A wire network of six cells at flux 1/4 per square

· 1 1 1
2 1 3 4
5 5 6 4
5 6 6 ·

Equal digits mark the unit squares of one cell, and thin wires follow the cells' outlines. With f = 1/4 flux quanta per square, bound the lowest eigenvalue λ of (−i d/ds − a)², where a is the vector potential along a wire and junctions are Kirchhoff. In a superconductor, λ sets the Little–Parks shift of Tc.

Bounds are rounded outwards (lower ones down, upper ones up). Percentages come from the printed bounds.

From the picture's lower left corner, the junctions are at A(1, 3), B(3, 3), C(4, 3), D(0, 2), E(1, 2), F(2, 2), G(3, 2), H(3, 1), I(1, 0). A ring of length P whose flux is δ from an integer costs at least (2πδ/P)². Share out each wire's kinetic energy among rings:

cells enclosed | wires | P | flux | level | share | share×level ≥
2 | AD AE DE | 4 | 1/4 | π²/64 | 3/10 | 0.0462
3 | BF BG FG | 4 | 1/4 | π²/64 | 1/10 | 0.0154
5 | DE DI EF FI | 8 | 3/4 | π²/256 | 1/10 | 0.0038
6 | FG FI GH HI | 8 | 3/4 | π²/256 | 1/5 | 0.0077
1, 3 | AC AE BC BG EF FG | 10 | 5/4 | π²/400 | 1/10 | 0.0024
1, 4 | AC AE BF BG CH EF GH | 14 | 3/2 | π²/196 | 1/5 | 0.0100
5, 6 | DE DI EF FG GH HI | 10 | 3/2 | π²/100 | 3/10 | 0.0296
1, 2, 3 | AC AD BC BG DE EF FG | 12 | 3/2 | π²/144 | 3/10 | 0.0205
3, 4, 6 | BC BF CH FI HI | 12 | 3/2 | π²/144 | 2/5 | 0.0274
1, 2, 4, 5 | AC AD BF BG CH DI FI GH | 20 | 5/2 | π²/400 | 3/10 | 0.0074
1, 2, 3, 4, 5, 6 | AC AD CH DI HI | 16 | 7/2 | π²/256 | 1/10 | 0.0038

No wire's shares may exceed 1 in all, and each wire collects share×level from every ring through it. The phase θ is for later.

wire | cells beside it | ℓ | θ = 2πf∫x dy | share used | cost per probability
AC | 1 | 5 | −3π/2 | 1 | 0.0024 + 0.0100 + 0.0205 + 0.0074 + 0.0038 = 0.0441
AD | 2 | 2 | 0 | 1 | 0.0462 + 0.0205 + 0.0074 + 0.0038 = 0.0779
AE | 1, 2 | 1 | −π/2 | 3/5 | 0.0462 + 0.0024 + 0.0100 = 0.0586
BC | 1, 4 | 1 | 0 | 4/5 | 0.0024 + 0.0205 + 0.0274 = 0.0503
BF | 1, 3 | 2 | −π | 1 | 0.0154 + 0.0100 + 0.0274 + 0.0074 = 0.0602
BG | 3, 4 | 1 | −3π/2 | 1 | 0.0154 + 0.0024 + 0.0100 + 0.0205 + 0.0074 = 0.0557
CH | 4 | 3 | −4π | 1 | 0.0100 + 0.0274 + 0.0074 + 0.0038 = 0.0486
DE | 2, 5 | 1 | 0 | 1 | 0.0462 + 0.0038 + 0.0296 + 0.0205 = 0.1001
DI | 5 | 3 | 0 | 4/5 | 0.0038 + 0.0296 + 0.0074 + 0.0038 = 0.0446
EF | 1, 5 | 1 | 0 | 1 | 0.0038 + 0.0024 + 0.0100 + 0.0296 + 0.0205 = 0.0663
FG | 3, 6 | 1 | 0 | 1 | 0.0154 + 0.0077 + 0.0024 + 0.0296 + 0.0205 = 0.0756
FI | 5, 6 | 3 | −3π/2 | 1 | 0.0038 + 0.0077 + 0.0274 + 0.0074 = 0.0463
GH | 4, 6 | 1 | −3π/2 | 1 | 0.0077 + 0.0100 + 0.0296 + 0.0074 = 0.0547
HI | 6 | 3 | −3π/2 | 1 | 0.0077 + 0.0296 + 0.0274 + 0.0038 = 0.0685

The cheapest wire bounds the whole, so λ ≥ 0.0441, set by AC. From above, London's trial state has constant modulus. If its phase winds (1, 0, 0, 1, 1, 1) times around the cells, its loop currents 2πj obey Kirchhoff's equations, with lengths as resistances and winding − flux as the source:

10j₁ − j₂ − 2j₃ − j₄ − j₅ = 1 − 1
−j₁ + 4j₂ − j₅ = −1/4
−2j₁ + 4j₃ − j₄ − j₆ = −1/4
−j₁ − j₃ + 6j₄ − j₆ = 1 − 1/2
−j₁ − j₂ + 8j₅ − 3j₆ = 1 − 3/4
−j₃ − j₄ − 3j₅ + 8j₆ = 1 − 3/4

Thus j ≈ (0.00387, −0.04981, −0.02393, 0.08949, 0.04689, 0.05703), and Σj×(right side) ≈ 0.08916. Times 4π², over the total length 28, this gives λ ≤ 0.1258. The windings (1, 0, 0, 0, 1, 1) give the next-lowest value, 0.1459.

Solving on each wire gives an exact count. The levels below k² number Σ⌊kℓ/π⌋ plus the negative pivots of the Hermitian matrix with diagonal Σ cot kℓ and off-diagonals −Σexp(iθ)/sin kℓ.

Here every kℓ is below π, so only the pivots count.

k | pivots, A to I | count
0.3115 | 4.51, 7.60, 2.24, 4.52, 3.96, 4.55, 4.19, 2.44, 0.0029 | 0
0.3116 | 4.51, 7.60, 2.23, 4.52, 3.95, 4.54, 4.19, 2.43, −0.00090 | 1

The count gives 0.097032 ≤ λ ≤ 0.097095. The rings reach 45% of that upper bound, and London's exceeds it by 30%.

The three methods at this and other fields:

flux f | rings' bound, best shares | λ | London's bound | windings
1/16 | 0.0385 | 0.0638 to 0.0639 | 0.0702 | (0, 0, 0, 0, 0, 0)
1/8 | 0.0457 | 0.0934 to 0.0935 | 0.114 | (1, 0, 0, 0, 0, 1)
3/16 | 0.0425 | 0.101 to 0.102 | 0.139 | (1, 0, 0, 0, 0, 1)
1/4 | 0.0463 | 0.097032 to 0.097095 | 0.126 | (1, 0, 0, 1, 1, 1)
3/8 | 0.0443 | 0.0966 to 0.0967 | 0.136 | (2, 0, 0, 1, 1, 1)
1/2 | 0.0649 | 0.108 to 0.109 | 0.221 | (2, 0, 1, 1, 2, 1)